Do 4pσ and 4fσ cross in NBe¹⁰⁺?

An electron in ℝ³ has H = −½Δ − 7/r_A − 4/r_B in atomic units, with A and B fixed R apart. In ξ = (r_A+r_B)/R and η = (r_B−r_A)/R, the level 4pσ has axial angular momentum m = 0, 2 nodes in ξ and one node in η, and 4fσ has m = 0, no node in ξ and 3 nodes in η (the names are those of the united atom). Are their energies E(R) ever equal?

Bounds are rounded outwards (lower ones down, upper ones up). The column "apart by at least" and the percentage come from the printed bounds.

4pσ starts from charge 11's 4p as −121/32 − (847/120)R². 3sσ and 4pσ never cross, so at large R they end at −49/18 (n = 3 on A) and −49/32 (n = 4 on A), 4pσ with parabolic numbers n₁ = 2, n₂ = 1. There it is about −49/32 − 4/R + 24/(7R²).
4fσ starts from charge 11's 4f as −121/32 − 0.3361R². 1sσ, 2pσ, 3dσ and 4fσ never cross, so at large R they end at −49/2 (n = 1 on A), −8 (n = 1 on B), −49/8 (n = 2 on A) and −49/18 (n = 3 on A), 4fσ with parabolic numbers n₁ = 0, n₂ = 2. There it is about −49/18 − 4/R − 36/(7R²).
These series put 4pσ lower at small R and 4fσ lower at large R.

With E = −2p²/R², 2r_Ar_B(H−E) is the sum of X = −∂(ξ²−1)∂ + p²(ξ²−1) − 11Rξ on ξ > 1 and Y = −∂(1−η²)∂ + p²(1−η²) − 3Rη on |η| < 1. 4pσ pairs X's third eigenvalue α with Y's second β, and 4fσ the lowest with the fourth. As α + β grows with p and vanishes at the level, a level is above a trial energy exactly when its α + β > 0 there. On Laguerre and Legendre series, X and Y are diagonal plus a sum of squares. Dropping the squares beyond a cut gives exact floors under α and β, and zeroing the coefficients beyond it gives ceilings.
At R = 0.5 and p = 0.7, 4pσ has α ≤ −2.63 and β ≤ 2.42, so α + β ≤ −0.21; 4fσ has α ≥ −12.11 and β ≥ 12.26, so α + β ≥ 0.15. So 4pσ < −2(0.7/0.5)² < 4fσ.
At R = 0.8 and p = 1.12, 4pσ has α ≥ −2.5 and β ≥ 3.0, so α + β ≥ 0.5; 4fσ has α ≤ −13.0 and β ≤ 12.7, so α + β ≤ −0.3. So 4fσ < −2(1.12/0.8)² < 4pσ.
Hence they cross between 0.5 and 0.8. At 0.8, cuts at N Laguerre and L Legendre terms give:
N | L | 4fσ | 4pσ | apart by at least | time
4 | 5 | [−4.20, −4.03] | [−3.76, −3.75] | 0.27 | 5 ms

Bisecting [0.5, 0.8], with cuts that enclose each level to 1/30 of their difference before rounding:
R | 4pσ | 4fσ | lower | N, L (each the larger of the two levels')
0.6 | [−3.939, −3.938] | [−3.916, −3.915] | 4pσ | 5, 7
0.7 | [−3.85, −3.84] | [−3.98, −3.97] | 4fσ | 4, 6
0.65 | [−3.894, −3.893] | [−3.944, −3.942] | 4fσ | 4, 6
0.62 | [−3.9208, −3.9205] | [−3.9258, −3.9257] | 4fσ | 5, 7
0.61 | [−3.9296, −3.9294] | [−3.9207, −3.9205] | 4pσ | 5, 7
0.615 | [−3.9251, −3.9250] | [−3.9232, −3.9231] | 4pσ | 5, 7
0.618 | [−3.9224, −3.9223] | [−3.9248, −3.9247] | 4fσ | 5, 7
0.616 | [−3.92416, −3.92415] | [−3.92369, −3.92367] | 4pσ | 6, 8
A crossing lies in [0.616, 0.618], a range of 0.32%. The product RE falls as R grows, by the virial theorem, so the energy there is between 0.618×(−3.9224)/0.616 ≥ −3.936 and 0.616×(−3.9241)/0.618 ≤ −3.911, using long cuts for 4pσ's floor at 0.618 and its ceiling at 0.616.

There, uncertified, 4pσ has kinetic energy 3.38, ⟨ξ⟩ = 2.96 and ⟨η⟩ = −0.26 in its eigenfunctions of X and Y, and 4fσ has 4.24, 3.92 and −0.04, so the slopes differ by 0.86/0.616 ≈ 1.4. Both have m = 0, yet the non-crossing rule fails, because α is a further conserved quantity: about −2.63 for 4pσ and −12.4 for 4fσ.

Since RE falls, on a stretch [x, y] the difference 4pσ − 4fσ is at least (y × 4pσ's floor at y − x × 4fσ's ceiling at x)/y:
on [1.2, 1.5], (1.2×4.5 − 1.5×3.2)/1.5 ≥ 0.400;
on [1.04, 1.2], (1.04×4.2 − 1.2×3.5)/1.2 ≥ 0.140;
on [0.93, 1.04], (0.93×4.16 − 1.04×3.54)/1.04 ≥ 0.180;
on [0.854, 0.93], (0.854×4.08 − 0.93×3.64)/0.93 ≥ 0.106;
on [0.8, 0.854], (0.8×4.04 − 0.854×3.71)/0.854 ≥ 0.0745.
That excludes a crossing from 0.8 to 1.5.